Sturmian bounds for H₁₃¹²⁺ as a capped hexagonal antiprism

Nuclei 1–6 (charge 1) are at height z = 0.72, 1.2 from the z axis, at azimuths 0°, 60°, …, 300°; nuclei 7–12 (charge 1) are at height z = −0.72, 1.2 from the z axis, at azimuths 30°, 90°, …, 330°; nucleus 13 (charge 1) is at (0,0,2.16). They are held fixed. An electron in ℝ³, at distances r₁, …, r₁₃ from them, has H = −½Δ − 1/r₁ − … − 1/r₁₃ in atomic units. We enclose its ground energy E.

Bounds are rounded outwards (lower ones down, upper ones up), and the ratios Mv/v up for E's lower bound and down for its upper one. Gaps and percentages of −E come from the printed bounds.

The point group C₆v makes the sites within {1–6} and {7–12} equivalent. The table gives the distances Rᵢⱼ, the potential of the other charges Zⱼ, and ⟨H⟩ (rounded up) in each nucleus's own 1s orbital. Distances, overlaps and matrices are shown rounded, but used unrounded.
site | to 1–6 | to 7–12 | to 13 | Σ Zⱼ/Rᵢⱼ | 1s energy
1 | 1.2 (×2), 2.08 (×2), 2.4 | 1.57 (×2), 2.23 (×2), 2.73 (×2) | 1.87 | 6.49 | −6.37
7 | 1.57 (×2), 2.23 (×2), 2.73 (×2) | 1.2 (×2), 2.08 (×2), 2.4 | 3.12 | 6.27 | −6.19
13 | 1.87 (×6) | 3.12 (×6) | – | 5.12 | −5.39
Site 1 gives E ≤ −6.37, and merging all 13 units of charge gives E ≥ −84.5.

In the inner product of −½Δ + k²/2, k/rᵢ = Σₙ Pᵢₙ/n, where Pᵢₙ projects on the n² Sturmians of shell n about site i (hydrogen orbitals, all with exponent k). So H ≥ −k²/2 exactly when K = Σ ZᵢPᵢₙ/n is at most k (Birman–Schwinger). Past shell N, replacing 1/n by 1/(N+1) raises K and gives a lower bound on E, while replacing it by 0 gives an upper bound. As Σₙ Pᵢₙ = 1, either leaves a finite matrix.

For N = 1, K ≤ 6.5 + ½Σ ZᵢPᵢ₁, and that sum's nonzero eigenvalues are those of Mᵢⱼ = S(Rᵢⱼ)Zⱼ, with the overlap S(R) = (1+kR)e^(−kR). For a positive v, the top one lies between the least and greatest (Mv)ᵢ/vᵢ (Collatz–Wielandt). At k = 7.1, S(1.2) = 0.0019 and the rest are under 0.0005. With v = 1 the greatest ratio is 1.005. So K ≤ 6.5 + 1.005/2 ≤ 7.1, and E ≥ −25.205.
For the upper bound, K ≥ Σ ZᵢPᵢ₁. At k = 2.13, S(1.2) = 0.276, S(1.57) = 0.154, S(1.87) = 0.092, S(2.08) = 0.065, S(2.23) = 0.050, S(2.4) = 0.037, S(2.73) = 0.020 and S(3.12) = 0.0099. Here are M, with its columns summed over equivalent sites, and a v:
M | 1–6 | 7–12 | 13 | v | Mv/v
1 | 1.719 | 0.448 | 0.092 | 2 | 2.213
7 | 0.448 | 1.719 | 0.010 | 2 | 2.171
13 | 0.553 | 0.060 | 1 | 1 | 2.224
So K reaches 2.171 ≥ 2.13, and E ≤ −2.26845.

More shells, with k tuned, give these bounds in interval arithmetic. Only functions invariant under C₆v are needed, as the ground state is positive.
N | functions | tail 13/(N+1) | lower | upper | gap/(−E) | time
1 | 3 | 13/2 | −24.6 | −2.3 | 280% | 30 ms
2 | 11 | 13/3 | −12.7 | −3.9 | 110% | 30 ms
3 | 26 | 13/4 | −9.03 | −5.51 | 44% | 30 ms
4 | 50 | 13/5 | −8.19 | −6.81 | 17% | 40 ms
6 | 133 | 13/7 | −7.99 | −7.87 | 1.5% | 60 ms
8 | 279 | 13/9 | −7.975 | −7.952 | 0.29% | 0.1 s
12 | 827 | 1 | −7.9695 | −7.9636 | 0.074% | 1.1 s
16 | 1833 | 13/17 | −7.9684 | −7.9660 | 0.030% | 6.0 s
From N = 8 to 16 the gap falls like N^−3.3. The upper bound passes site 1's −6.37 by N = 4. An uncertified Ritz calculation in 595 Gaussians gives −7.9675.

A cut only misprices the weight beyond it. Here, uncertified, are the N = 16 trial state's weights ⟨Pᵢₙ⟩ in percent, the Gaussians' ⟨1/rᵢ⟩ = −∂E/∂Zᵢ, and the same derivative of the N = 2 lower bound.
site | n=1 | 2 | 3 | 4 | 5 | 6 | 7 | n>7 | ⟨1/rᵢ⟩ | at N=2
1 | 4.9 | 14.8 | 26.4 | 28.0 | 17.5 | 6.4 | 1.1 | 0.9 | 0.730 | 1.89
7 | 3.2 | 11.1 | 23.3 | 29.1 | 21.4 | 8.9 | 1.9 | 1.1 | 0.664 | 1.88
13 | 0.3 | 2.3 | 9.8 | 23.7 | 30.9 | 21.2 | 8.3 | 3.5 | 0.486 | 1.61
So ⟨−½Δ⟩ ≈ −7.967 + 6×0.730 + 6×0.664 + 0.486 ≈ 0.88. Cutting only some sites from 12 shells to 2 drops the lower bound from −7.970 to −9.561 for {7–12} (20% of −E), −9.265 for {1–6} (16%) and −8.260 for {13} (3.6%).

Multiplying every length by t, at N = 12, with the nuclear repulsion U ≥ 40.83/t:
t | E | gap/(−E) | E + U at least
0.25 | [−24.7937, −24.7897] | 0.016% | 138
0.5 | [−14.4556, −14.4511] | 0.031% | 67.2
0.75 | [−10.2584, −10.2532] | 0.051% | 44.1
1 | [−7.9695, −7.9636] | 0.074% | 32.8
1.25 | [−6.5250, −6.5179] | 0.11% | 26.1
1.5 | [−5.5293, −5.5209] | 0.15% | 21.6
2 | [−4.246, −4.232] | 0.33% | 16.1
E rises with t (Lieb–Simon), so each row's lower bound holds out to the next, starting from −84.5 at t = 0. That keeps E + U above hydrogen's −0.5 for all t ≤ 2.